Using the spin of an open shell in a 2-RDM bound: 3 electrons in 4 orbitals of the radical cation of borirene with its C2–C3 bond stretched to 1.70 Å

C₂H₃B⁺, the radical cation of borirene (SMILES B1C=C1, with its heavy atoms numbered from the left), with its C2–C3 bond stretched from 1.30 to 1.70 Å. It lies in the xy plane. Bond lengths in Å: B–C2, B–C3 1.45. We keep 3 electrons in 4 localized ROHF/cc-pVDZ orbitals of the doublet, and freeze the other 16. Filled in the mean field: 1 = πz(B–C2–C3). Half filled: 2 = p(C2) + p(C3). Empty: 3 = πz*(C2–C3), 4 = σ*(C2–C3).

H = Σ h_pq E_pq + ½ Σ (pq|rs)(E_pq E_rs − δ_qr E_ps), where E_pq = a_p†a_q + b_p†b_q, and a and b annihilate up and down electrons. Our bounds are for this finite model, defined by these rounded integrals, with h_pq = h_qp, (pq|rs) = (qp|rs) = (rs|pq) and all others zero. All energies are in millihartree.
h11 = −1465, h22 = −1475, h33 = −1276, h44 = −1149, h13 = 1
(11|11) = 408, (11|22) = 384, (11|33) = 415, (11|44) = 423, (22|22) = 436, (22|33) = 410, (22|44) = 472, (33|33) = 465, (33|44) = 465, (44|44) = 559
(12|12) = 14, (13|13) = 124, (14|14) = 17, (23|23) = 15, (24|24) = 113, (34|34) = 26
(22|13) = −1, (22|24) = 1
(12|34) = −12, (13|24) = −93, (14|23) = −8

How cheaply can we narrow the window on the energy E of the lowest doublet, and how much comes from its spin alone? The variational 2-RDM (two-electron reduced density matrix) lower bound, or bootstrap, is a semidefinite program. Its unknowns are the one- and two-body moments (expectation values), and it minimizes ⟨H⟩ under conditions that the true state meets. The moments that it finds, the minimizer, need not be those of any state. They can be taken real, and averaged over spin rotations and the changes of orbitals' signs that leave H unchanged. For an open shell, averaging over rotations makes the program smaller but the bound weaker. We start with the sum rules ⟨N⟩ = 3, ⟨E_pq N⟩ = 3⟨E_pq⟩ and ⟨S²⟩ = ¾, and with ⟨O†O⟩ ≥ 0 for every O that removes two electrons (the P condition), adds two (Q) or moves one (G). Our plan from the start is to take the state with Sz = S in place of the average over rotations. In the first step we compare that with some cheap conditions, and then we set a target for the gap. At each later step we try further conditions, going on to larger ones, up to a limit, if none gains much. We shortlist them by their results, and from that list keep the cheapest that meets the target, or else the cheapest that gains at least three quarters as much as the best.

For orbital 1, say, α1 = a1†a1, β1 = b1†b1, α1′ = 1 − α1, n1 = E11, m1 = 2 − n1, S1 is its spin, and z1, s1 and d1 project on zero, single and double occupation. A configuration lists the number of electrons in each orbital. The upper bound comes from a truncated configuration-interaction (CI) trial state, here CI with a fixed number of electrons in each group of orbitals (2 in {1,3}, 1 in {2,4}), at −3284.565. Its main configurations, with their weights rounded down, are 2100 94.4%, 0120 4.0%, 1011 1.5%. We build several such states with the help of full CI, which is affordable here, and pick one with a small error. Full CI also guides the search, by showing how much is left to gain. Numbers are computed in floating point unless they are called proved. Proved bounds are rounded outwards. Unproved energies and gains can be off by 1 in their last digit, as we round them so that they add up. Working uses the printed numbers, an expectation value given without working uses the unrounded moments, and a 0 may be a small number rounded.

Step 1. P, Q and G give −3286.842, which leaves a gap of 2.277. We show a few of the moments, rounded, in units of 10⁻⁴. We mostly pick ones that differ a lot from the trial state's, or that a test below depends on.
moment | meaning | trial state | minimizer
d3 | πz*(C2–C3) doubly occupied | 402 | 417
z1 | πz(B–C2–C3) empty | 402 | 457
S1·S2 | spin correlation of πz(B–C2–C3) and orbital 2 | 0 | −164
S1·S4 | spin correlation of πz(B–C2–C3) and σ*(C2–C3) | 19 | 43
S2·S3 | spin correlation of orbital 2 and πz*(C2–C3) | 0 | 207
E31² | a pair from πz(B–C2–C3) to πz*(C2–C3) | −3898 | −3961
E31E42 | electrons from πz(B–C2–C3) to πz*(C2–C3) and from orbital 2 to σ*(C2–C3) | 1675 | 1925
Against the trial state, the minimizer changes the terms of H that move no electrons by +4.21. Among the others, it saves most on moving two electrons from πz(B–C2–C3) and orbital 2 to πz*(C2–C3) and σ*(C2–C3) (−4.97).

In this step we search separately for inequalities that involve the total spin, and reserve up to two numbered tests for them, even if other kinds of test promise more. To find the other numbered tests, we scan thousands of simple inequalities at the minimizer, and pick a few that it breaks, favouring short ones with a large estimated gain.

(1) While πz(B–C2–C3) holds one electron, the other orbitals have spin 0 or 1, to make ½ in all. Then S1·S = ½(S² + S1² − (S − S1)²) is ¾ or −¼. So S1·S ≥ −¼ s1.
⟨S1·S⟩ = ⟨¾ s1 + S1·S2 + S1·S3 + S1·S4⟩ = ¾(141) + (−164) + (−121) + 43 ≈ −136
⟨¼ s1 + S1·S⟩ = ¼(141) + (−136) ≈ −101, which is impossible. The trial state gives 60. Mixing in 101/161 ≈ 63% of the trial state would repair it, so alone it can close at most that much of the gap.

(2) Let T = S3 + S4, the spin of πz*(C2–C3) and σ*(C2–C3), and R = S − T. They must couple to spin ½, so T·S = ½(S² + T² − R²) is 0 if T² = 0, and otherwise has these ranges: T² = ¾, −¼ to ¾; T² = 2, −½ to 1. So T² − T·S ≥ 0.
⟨T·R⟩ = ⟨S1·S3 + S2·S3 + S1·S4 + S2·S4⟩ = −121 + 207 + 43 + (−4) = 125
With T·S = T² + T·R, ⟨T² − T·S⟩ = ⟨−T·R⟩ = −125, which is impossible. The trial state gives 92. So alone it can close at most 125/217 ≈ 58% of the gap.

(3) The spin of orbital 2 can couple to πz*(C2–C3) only while that holds one electron, and S2·S3 is −¾ in a singlet and ¼ in a triplet. So S2·S3 ≤ ¼ s3.
⟨¼ s3 − S2·S3⟩ = ¼(186) − 207 = −160.5, which is impossible. The trial state gives 38.

Erdahl's T1 condition is ⟨O†O + OO†⟩ ≥ 0 for any sum O of products of three annihilators. The three-body terms cancel. T2 is like T1, but for products of a creator followed by two annihilators. Three sets in braces give the orbitals for each of O's three factors. Doublet or quartet limits O to that spin. We can ask that a few orbitals have a positive reduced density matrix, with only the electron numbers and spins that the other orbitals can complete. Its higher moments are new unknowns, shared with any other condition on those orbitals.
A condition's cost is its number of Lagrange multipliers: one for an equation or inequality, and r(r + 1)/2 for each spin block with r rows, which makes 424 for P, Q and G. Its least eigenvalue is that of its matrix at the current minimizer, in the moments' units, with a row for each distinct product of operators. Its gain is the rise in the bound when we add it and solve again. A density matrix has a row for each allowed state. Higher moments are chosen to make the least eigenvalue as large as possible, even where kept conditions share them.
Instead of averaging over rotations, we can take the member |ψ⟩ of the multiplet with Sz = S. Its up and down moments are then separate unknowns, the sum rules say that N↑ − 2, N↓ − 1 and S₊ = Σ a_p†b_p annihilate it, and each block has one change in Sz instead of one spin.
To search for good orbitals for a type of condition, we estimate the gains of many choices, solve with up to three of the most promising, and list the best. Other candidates may just take the orbitals of a numbered test. In all we solve with 14 conditions, and list 10.
condition | cost | least eigenvalue | gain
(1) alone | 1 | – | 0.109
(2) alone | 1 | – | 0.213
(2) for every choice of orbitals | 3 | – | 0.226
(1) for every choice of orbitals | 4 | – | 0.109
density matrix of {2,3} | 14 | −80 | 0.363
density matrix of {1,2,3} | 69 | −36 | 0.711
quartet T2 on {1,3,4}†{1,3,4}{2,3,4} | 171 | −76 | 0.513
doublet T1 | 210 | −179 | 0.583
T2 on {2,3,4}†{3}{1,2,4} | 216 | −185 | 0.527
P, Q and G for Sz = S | 1156 | – | 0.827
Taking Sz = S gains most in this table, but we put a low cap on the others' cost. Adding all of T1 instead would gain 0.583 at a cost of 220. As planned, we take Sz = S from now on, and the gap falls to 1.450. We set a target of 0.4.

Step 2.
moment | meaning | trial state | minimizer
n4 | electrons in σ*(C2–C3) | 152 | 190
m1n3 | holes in πz(B–C2–C3) times electrons in πz*(C2–C3) | 1761 | 1850
α2 − β2 | spin density of orbital 2 | 9848 | 9814
α4 − β4 | spin density of σ*(C2–C3) | 147 | 181
E31E42 | electrons from πz(B–C2–C3) to πz*(C2–C3) and from orbital 2 to σ*(C2–C3) | 1675 | 1867

The negative eigenvalues of the whole T1 matrix, over spin orbitals, add up to −62 in those units, with most weight on products of the orbitals 123 (45%), 134 (44%), 233 (4%) and 114 (3%). Those of T2 add up to −513, led by 3†13 (15%), 1†13 (10%), 3†34 (9%) and 3†23 (9%).

(4) This tests the amplitude for moving two electrons from πz(B–C2–C3) and orbital 2 to πz*(C2–C3) and σ*(C2–C3) with the T1 operators u = a1a2b3, v = b1a2a3 and w = a3b3a4, writing (u,v) for ⟨u†v + vu†⟩.
(u,u) = ⟨α1α2β3 + α1′α2′β3′⟩ = ⟨α1′ − α1′α2 − α1′β3 + α2β3⟩ = 490 − 412 − 423 + 406 = 61
(v,v) = ⟨β1α2α3 + β1′α2′α3′⟩ = ⟨β1′ − β1′α2 − β1′α3 + α2α3⟩ = 519 − 408 − 425 + 411 = 97
(w,w) = ⟨α3β3α4 + α3′β3′α4′⟩ = ⟨1 − α3 − β3 − α4 + α3β3 + α3α4 + β3α4⟩ = 10000 − 490 − 514 − 186 + 423 + 78 + 109 = 9420
(u,v) = ⟨−a1†b3†b1a3⟩ = −77
(u,w) = ⟨−a3†a4†a2a1⟩ = −856
(v,w) = ⟨a4†b3†b1a2⟩ = 1011
For O = 6u − 5v + w, (O,O) = 36(61) + 25(97) + 9420 − 60(−77) + 12(−856) − 10(1011) = −1721, which is impossible. The trial state gives 10.2.

Braces limit O to some orbitals. Spin-resolved P, Q and G count only the part of O|ψ⟩ whose spin equals its Sz = M ≥ 0. With O′ = [S₊, O] and O″ = [S₊, O′], its squared norm is ⟨O†O⟩ − ⟨O′†O′⟩/(2M + 2) + ⟨O″†O″⟩/(2(2M + 2)(2M + 3)). The quadrupole sum rules say that all two-body operators of spin 2 have zero expectation in a doublet.
We solve with 13 conditions, and list 9.
condition | cost | least eigenvalue | gain
(4) alone | 1 | – | 0.725
quadrupole sum rules | 21 | – | 0.005
T1 on {1,2,3} | 92 | −2.8 | 0.054
density matrix of {1,3,4} | 93 | – | 0.274
T2 on {1,2} | 116 | 0.19 | 0.000
spin-resolved P | 157 | 0 | 0.000
spin-resolved Q | 157 | 0 | 0.000
T2 on {3}†{1,4}{2,3} | 176 | −17 | 0.456
spin-resolved G | 664 | −0.55 | 0.003
We keep (4) alone, and the gap falls to 0.725.

Step 3.
moment | meaning | trial state | minimizer
n4 | electrons in σ*(C2–C3) | 152 | 183
m1n4 | holes in πz(B–C2–C3) times electrons in σ*(C2–C3) | 152 | 203
α2 − β2 | spin density of orbital 2 | 9848 | 9810
α4 − β4 | spin density of σ*(C2–C3) | 147 | 170
E31E42 | electrons from πz(B–C2–C3) to πz*(C2–C3) and from orbital 2 to σ*(C2–C3) | 1675 | 1813

The negative eigenvalues of T1 add up to −70, led by 134 (20%), 114 (19%), 123 (16%) and 233 (13%). Those of T2 add up to −384, led by 3†14 (10%), 1†23 (9%), 3†34 (7%) and 2†13 (7%).

(5) This tests the amplitude for moving a pair from πz(B–C2–C3) to πz*(C2–C3) with the T1 operators u = a1b1a4, v = a1a2b3, w = b1a2a3 and x = a3b3a4.
(u,u) = ⟨α1β1α4 + α1′β1′α4′⟩ = ⟨α4 + α1′β1′ − α1′α4 − β1′α4⟩ = 384
(v,v) = ⟨α1α2β3 + α1′α2′β3′⟩ = ⟨α1′ − α1′α2 − α1′β3 + α2β3⟩ = 82
(w,w) = ⟨β1α2α3 + β1′α2′α3′⟩ = ⟨β1′ − β1′α2 − β1′α3 + α2α3⟩ = 101
(x,x) = ⟨α3β3α4 + α3′β3′α4′⟩ = ⟨1 − α3 − β3 − α4 + α3β3 + α3α4 + β3α4⟩ = 9433
(u,v) = ⟨−a2†b3†b1a4⟩ = 157
(u,w) = ⟨−a2†a3†a4a1⟩ = −189
(u,x) = ⟨a3†b3†b1a1⟩ = −1931
(v,w) = ⟨−a1†b3†b1a3⟩ = −81
(v,x) = ⟨−a3†a4†a2a1⟩ = −837
(w,x) = ⟨a4†b3†b1a2⟩ = 973
For O = 3u + 2v − 2w + x, (O,O) = 9(384) + 4(82) + 4(101) + 9433 + 12(157) − 12(−189) + 6(−1931) − 8(−81) + 4(−837) − 4(973) = −405, which is impossible. The trial state gives 6.5.

We solve with 15 conditions, and list 11.
condition | cost | least eigenvalue | gain
(5) alone | 1 | – | 0.303
T1 on {2,4} | 6 | −0.27 | 0.000
(5) with any coefficients | 10 | −23 | 0.382
density matrix of {2,4} | 21 | – | 0.000
quadrupole sum rules | 21 | – | 0.129
T2 on {2}†{1,3}{1,3} | 32 | −11 | 0.051
T2 on {2,4} | 116 | −0.08 | 0.000
spin-resolved Q | 157 | 0 | 0.000
spin-resolved P | 157 | 0 | 0.000
T2 on {3}†{1,4}{2,3} | 176 | −8.6 | 0.049
spin-resolved G | 664 | −6.5 | 0.073
The last addition has raised the gain of the quadrupole sum rules from 0.005 to 0.129. We keep (5) with any coefficients, and the gap falls to 0.343.

T2′ extends T2 by letting each of its two squares add its own single annihilators, on any of the same orbitals, to O.
That meets the target. All three spin-resolved conditions and the quadrupole sum rules, in place of our additions, would leave 1.442. Leaving out each addition in turn would lose 0.000 and 0.382. So (4), the costliest that the target can spare, could now be dropped, which would save 1 and leave a gap of 0.343. For comparison, P, Q and G for Sz = S would leave 0.191 with all of T1 at a cost of 620, or 0.191 with all of T2′ at a cost of 9912.

For the conditions that we kept, the Lagrange multipliers write H as a constant plus terms with nonnegative expectation values (a sum-of-squares certificate, too long to print). Rounding them and the trial state, checking in exact arithmetic and rounding the result outwards proves −3284.909 ≤ E ≤ −3284.565.
Evaluating the certificate in the trial state shows where the remaining gap is, rounded so as to add up: 0.130 in P, 0.011 in Q, 0.201 in G and 0.001 in (5) with any coefficients. The other condition has under 0.001. Full CI gives −3284.756, so 0.191 of the gap is the trial state's own error.